Necessary and sufficient conditions for the well e^(−r)/√r to bind in two dimensions

In the continuum in two dimensions, H = −∇² − g v(r) (ħ = 1, mass ½), with v(r) = e^(−r)/√r. For angular momenta m = 1, 2, 3, 4, 5, 7 and 12, bound the coupling at which the first bound state appears.

Bounds and their coefficients are rounded outwards (lower bounds down, sufficient couplings up). The table of lower bounds and the errors come from the printed numbers.

With t = ln r and λ = m, a sector binds exactly when some w(t), which stands for the radial function, has ∫(w′² + λ²w²) dt < g∫q w² dt, where q = r²v. Hölder's inequality and the sharp Sobolev inequality on the line then require g^p I(p) ≥ C(2λ)^(2p−1), with I(p) = ∫q^p dt and C = p^p Γ(p)²/((p − 1)^(p−1) Γ(2p)) (Glaser–Martin–Grosse–Thirring). p = 1 is Bargmann's condition.

I(1) = ∫ √r e^(−r) dr = √π/2 ≈ 0.886227, so g ≥ 2.2567λ
I(5/4) = ∫ r^(7/8) e^(−5r/4) dr ≈ 0.627465, so g ≥ 3.7436λ^(6/5)
I(3/2) = ∫ r^(5/4) e^(−3r/2) dr ≈ 0.455015, so g ≥ 4.3168λ^(4/3)
I(2) = ∫ r²e^(−2r) dr = 1/4 = 0.25, so g ≥ 4.6188λ^(3/2)
I(3) = ∫ r^(7/2) e^(−3r) dr = 35√3 √π/1296 ≈ 0.0829084, so g ≥ 4.4283λ^(5/3)
I(4) = ∫ r⁵e^(−4r) dr = 15/512 ≈ 0.0292969, so g ≥ 4.1474λ^(7/4)
I(6) = ∫ r⁸e^(−6r) dr = 35/8748 ≈ 0.00400091, so g ≥ 3.7446λ^(11/6)
p → ∞ is Hardy's bound. q peaks at r ≈ 1.50, where dq/dr = √r (3/2 − r)e^(−r) vanishes, and q ≤ 0.40992 gives g ≥ 2.4395λ².

The resulting lower bounds on g are:
m | p = 1 | 5/4 | 3/2 | 2 | 3 | 4 | 6 | ∞
1 | 2.25 | 3.74 | 4.31 | 4.618 | 4.42 | 4.14 | 3.74 | 2.43
2 | 4.51 | 8.60 | 10.8 | 13.0 | 14.058 | 13.95 | 13.34 | 9.75
3 | 6.77 | 13.9 | 18.6 | 23.9 | 27.63 | 28.362 | 28.06 | 21.9
4 | 9.02 | 19.7 | 27.4 | 36.9 | 44.6 | 46.92 | 47.553 | 39.0
5 | 11.2 | 25.8 | 36.9 | 51.6 | 64.7 | 69.3 | 71.58 | 60.9
7 | 15.7 | 38.6 | 57.8 | 85.5 | 113 | 124.9 | 132.6 | 119
12 | 27.0 | 73.8 | 118 | 191 | 278 | 320 | 356 | 351

Any trial w gives a sufficient coupling, the left side's integral over the right's. Calogero's has a kink at r = R, and the Sobolev optimizers are smooth.
m = 1: min(r/R, R/r) with R = 1.4 gives 2/0.32672, or 6.13. sech(ln(r/1.3)) gives (8/3)/0.572655, or 4.6567.
m = 2: min(r/R, R/r)² with R = 1.4 gives 4/0.18941, or 21.2. sech²(ln(r/1.4)) gives (32/5)/0.452384, or 14.148.
m = 3: min(r/R, R/r)³ with R = 1.5 gives 6/0.13147, or 45.7. sech³(ln(r/1.4)) gives (384/35)/0.385149, or 28.487.
m = 4: min(r/R, R/r)⁴ with R = 1.5 gives 8/0.10021, or 79.9. sech⁵(4 ln(r/1.4)/5) gives (4096/231)/0.371639, or 47.712.
m = 5: min(r/R, R/r)⁵ with R = 1.5 gives 10/0.080796, or 123.8. sech⁵(ln(r/1.4)) gives (5120/231)/0.308615, or 71.820.
m = 7: min(r/R, R/r)⁷ with R = 1.5 gives 14/0.058119, or 241. sech⁸(7 ln(r/1.4)/8) gives (458752/12155)/0.280366, or 134.62.
m = 12: min(r/R, R/r)¹² with R = 1.6 gives 24/0.033958, or 707. sech⁸(3 ln(r/1.5)/2) gives (786432/12155)/0.170191, or 380.2.

A validated node count gives the true thresholds, and relative errors are measured from the middle of its interval. The table has them for the better upper bound and for the best finite p above. Its last columns share out the latter's loss, unless that is negligible, between the two inequalities, in the true state (uncertified).
m | between | upper bound's error | p | its error | Hölder's share | Sobolev's
1 | 4.64805 and 4.64806 | 0.19% | 2 | 0.65% | 78% | 22%
2 | 14.1179 and 14.1180 | 0.21% | 3 | 0.42% | 72% | 28%
3 | 28.4464 and 28.4465 | 0.14% | 4 | 0.30% | 68% | 32%
4 | 47.6458 and 47.6459 | 0.14% | 6 | 0.19% | 62% | 38%
5 | 71.7205 and 71.7206 | 0.14% | 6 | 0.20% | 63% | 37%
7 | 134.501 and 134.502 | 0.088% | 6 | 1.4% | 54% | 46%
12 | 376.82 and 376.83 | 0.90% | 6 | 5.5% | 53% | 47%